Casimir bounds for Fe₁₀ as a polyhedron of 14 triangles and 1 quadrilateral

Sites 1, 3 are Fe³⁺ (s = 5/2); sites 2, 4…10 are Fe²⁺ (s = 2). H = Σ J Sᵢ·Sⱼ over 23 bonds (model values, cm⁻¹):
J = 10 on the path 1–2–…–10, 1–4, 1–9, 2–5, 2–7, 2–9, 3–5, 4–9, 4–10, 5–7, 5–10, 6–10, 7–9, 7–10, 8–10
Bound E₀, the lowest of its 1.4×10⁷ energies, by splitting H into solvable pieces.

Bounds are rounded outwards (lower ones down, upper ones up). Gaps, the slack and its shares come from the printed numbers.

If H is a sum of pieces, E₀ is at least the sum of their lowest eigenvalues. S(A) sums the spins on the sites A, so S(A)² = Σ s(s+1) + 2Σ Sᵢ·Sⱼ. Two such spins of sizes a and b, coupled to c (written a ⊗ b → c), have S(A)·S(B) = [c(c+1) − a(a+1) − b(b+1)]/2. Images are under the 4 symmetries generated by (2 4)(7 10) and (1 3)(5 9)(6 8).

Minimizing each bond, E₀ ≥ −6×10×2×(5/2 + 1) − 17×10×2×(2 + 1) = −1440. That would need S₅·S(2,3,4,6,7,10) = −5×6 − 7 = −37, below its minimum −27.

A star is a site with some of its neighbours. A linear program shares the couplings among stars:
  5 S₅·S(2,3,4,6,7,10) ≥ −5×2×(25/2 + 1) = −135; likewise S₉·S(1,2,4,7,8,10)
  5 S₇·S(2,5,6,8,9,10) ≥ −5×2×(12 + 1) = −130; likewise S₁₀·S(4…9)
  5 S₂·S(1,3,5,7,9) ≥ −5×2×(11 + 1) = −120; likewise S₄·S(1,3,5,9,10)
  5 S₁·S(2,4,9) ≥ −5×(5/2)×(6 + 1) = −87.5; likewise S₃·S(2,4,5)
  5 S₆·S(5,7,10) ≥ −5×2×(6 + 1) = −70; likewise S₈·S(7,9,10)
Pairs in several pieces get their full J: 2×5 = 10 on 1–2, 1–9, 2–5, 2–7, 5–6, 5–7, 6–7, 7–10 (and pairs equivalent by symmetry). So E₀ ≥ −2×135 − 2×130 − 2×120 − 2×87.5 − 2×70 = −1085. No weights do better: ⟨Sᵢ·Sⱼ⟩ = −5.625 on 1–2, 1–4, 2–3, 3–4; −6.25 on 1–9, 3–5; −4.375 on 2–5, 2–9, 4–5, 4–9; −4 on 2–7, 4–10, 5–6, 5–7, 5–10, 7–9, 7–10, 8–9, 9–10; −5 on 6–7, 6–10, 7–8, 8–10 obeys all such inequalities at this energy. But it makes S(5,6,7,10)² = 24 + 2×(−4×4 − 2×5) = −28, below its minimum 0.

Adding triangles and tetrahedra:
  2.5 S₂·S(1,3,5,7) ≥ −2.5×2×(9 + 1) = −50; likewise S₂·S(1,3,7,9), S₄·S(1,3,5,10) and S₄·S(1,3,9,10)
  2.5 S(5,6,7,10)² ≥ 0; likewise S(7,8,9,10)²
  2.5 S(1,2,9)² ≥ 2.5×(1/2)×(3/2) = 1.875; likewise S(1,4,9)², S(2,3,5)² and S(3,4,5)²
  1.25 S(2,5,7)² ≥ 0; likewise S(2,7,9)², S(4,5,10)² and S(4,9,10)²
  1.25 S(5,6,7)² ≥ 0; likewise S(5,6,10)², S(7,8,9)² and S(8,9,10)²
  2.5 S₇·S(6,8) ≥ −2.5×2×(4 + 1) = −25; likewise S₁₀·S(6,8)
Pairs in several pieces get their full J: 5 + 2×2.5 = 10 on 1–2, 2–5, 5–6, 5–7, 6–7; 2×5 = 10 on 1–9, 7–10; 4×2.5 = 10 on 2–7 (and pairs equivalent by symmetry). Subtract the squares' s(s+1) terms, 70×6 + 10×8.75 = 507.5. So E₀ ≥ −4×50 + 4×1.875 − 2×25 − 507.5 = −750. Bicliques such as S(2,4)·S(1,3,5,9) gain nothing.

S(A)², S(B)² and S(A)·S(B) commute, so mixed pieces are solvable too, bonded or not:
  10 S₂·S(1,3,5,7,9) + (15/11) S(1,3,5,7,9)² is least at 2 ⊗ 7 → 5: 10×(−16) + (15/11)×56 = −920/11 [2 images]
  −(60/11) S(1,9)·S(3,5) + (25/11) S(1,9)² + (25/11) S(3,5)² is least at 9/2 ⊗ 9/2 → 9: −(60/11)×(81/4) + (25/11)×(99/4) + (25/11)×(99/4) = 45/22
  (20/11) S(5,6)·S(7,10) + (10/11) S(5,6)² − (5/22) S(7,10)² is least at 4 ⊗ 4 → 0: (20/11)×(−20) + (10/11)×20 − (5/22)×20 = −250/11 [2 images]
  (90/11) S₆·S(5,7,10) + (30/11) S(5,7,10)² is least at 2 ⊗ 3 → 1: (90/11)×(−8) + (30/11)×12 = −360/11 [2 images]
  −(30/11) S₁·S₇ ≥ −(30/11)×(5/2)×2 = −150/11; likewise S₁·S₁₀, S₃·S₇ and S₃·S₁₀
Pairs in several pieces get their full J: 2×30/11 − 60/11 = 0 on 1–3, 1–5, 5–9; 30/11 − 30/11 = 0 on 1–7; 50/11 + 2×30/11 = 10 on 1–9; 90/11 + 20/11 = 10 on 5–6, 6–7; 60/11 + 30/11 + 20/11 = 10 on 5–7; 2×60/11 − 2×5/11 = 10 on 7–10 (and pairs equivalent by symmetry). Subtract the squares' s(s+1) terms, (350/11)×6 + 10×(35/4) = 6125/22. So E₀ ≥ −2×920/11 + 45/22 − 2×250/11 − 2×360/11 − 4×150/11 − 6125/22 = −6700/11.

Any state's mean energy bounds E₀ from above. A collinear state with 2, 4, 5, 6, 8, 9 down frustrates 2–5, 2–9, 4–5, 4–9, 5–6, 7–10, 8–9 and gives −6×50 − 10×40 + 7×40 = −420. In a coupled state Sᵢ acts as gᵢS(A) (projection theorem), with g = 1 at first. Joining A to B adds the energy K times the product S(A)·S(B), where K = Σ J gᵢgⱼ over the bonds between them:
  Align S(1,3,7,10) to 9: g = 2/9 for s = 2 and 5/18 for s = 5/2, inner bonds 10×4 = 40.
  Align S(2,4,6,8) to 8: g = 1/4.
  Align S(5,9) to 4: g = 1/2.
  S(2,4,6,8) with S(5,9), 8 ⊗ 4 → 9: product (90 − 72 − 20)/2 = −1, K = 6×10×(1/4)×(1/2) = 7.5, energy −7.5; g scales by (72 − 1)/90 = 71/90 and 19/90.
  S(1,3,7,10) with S(2,4,5,6,8,9), 9 ⊗ 9 → 0: product (0 − 90 − 90)/2 = −90, K = 4×10×(71/360)×(5/18) + 2×10×(19/180)×(5/18) + 6×10×(71/360)×(2/9) + 4×10×(19/180)×(2/9) = 514/81, energy −5140/9.
So E₀ ≤ 40 − 7.5 − 5140/9 = −9695/18, with S = 0.

method | certified E₀ | relative gap to −562.58
23 bonds | ≥ −1440.00 | 156%
+ 296 stars | ≥ −1085.00 | 93%
+ 18 triangles and tetrahedra | ≥ −750.00 | 33%
+ 53 bicliques | ≥ −750.00 | 33%
11 pieces as above | ≥ −609.10 | 8.3%
best mixed pieces found (0.4 s) | ≥ −590.00 | 4.9%
SDP, ⟨O†O⟩ ≥ 0 for O linear in the spins (19 moments, <0.1 s) | ≥ −703.48 | 25%
SDP, O quadratic (344 moments, 0.2 s) | ≥ −570.31 | 1.4%
collinear | ≤ −420.00 | 25%
coupled | ≤ −538.61 | 4.3%
matrix-product state (80 multiplets kept, S = 0, 1 s) | ≤ −562.58 | 0

Uncertified ⟨Sᵢ·Sⱼ⟩, averaged over images, in the matrix-product state (coupled state in brackets): −5.04 (−4.93) on 1–2, −2.33 (−2.64) on 1–9, −0.75 (−0.13) on 2–5, −3.03 (−3.94) on 2–7, 0.23 (−0.13) on 5–6, −2.60 (−2.11) on 5–7, −4.07 (−3.94) on 6–7, 3.88 (4.00) on 7–10. The last split's slack, −562.58 + 609.1 = 46.52, divides among its pieces by how far their means in that state (from unrounded correlations) exceed their minima:
piece | mean | minimum | share with images
(90/11) S₆·S(5,7,10) + (30/11) S(5,7,10)² | −22.9 | −360/11 | 42%
(20/11) S(5,6)·S(7,10) + (10/11) S(5,6)² − (5/22) S(7,10)² | −17.45 | −250/11 | 23%
−(60/11) S(1,9)·S(3,5) + (25/11) S(1,9)² + (25/11) S(3,5)² | 9.8 | 45/22 | 17%
−(30/11) S₁·S₇ | −12.2 | −150/11 | 12%
10 S₂·S(1,3,5,7,9) + (15/11) S(1,3,5,7,9)² | −82.2 | −920/11 | 6%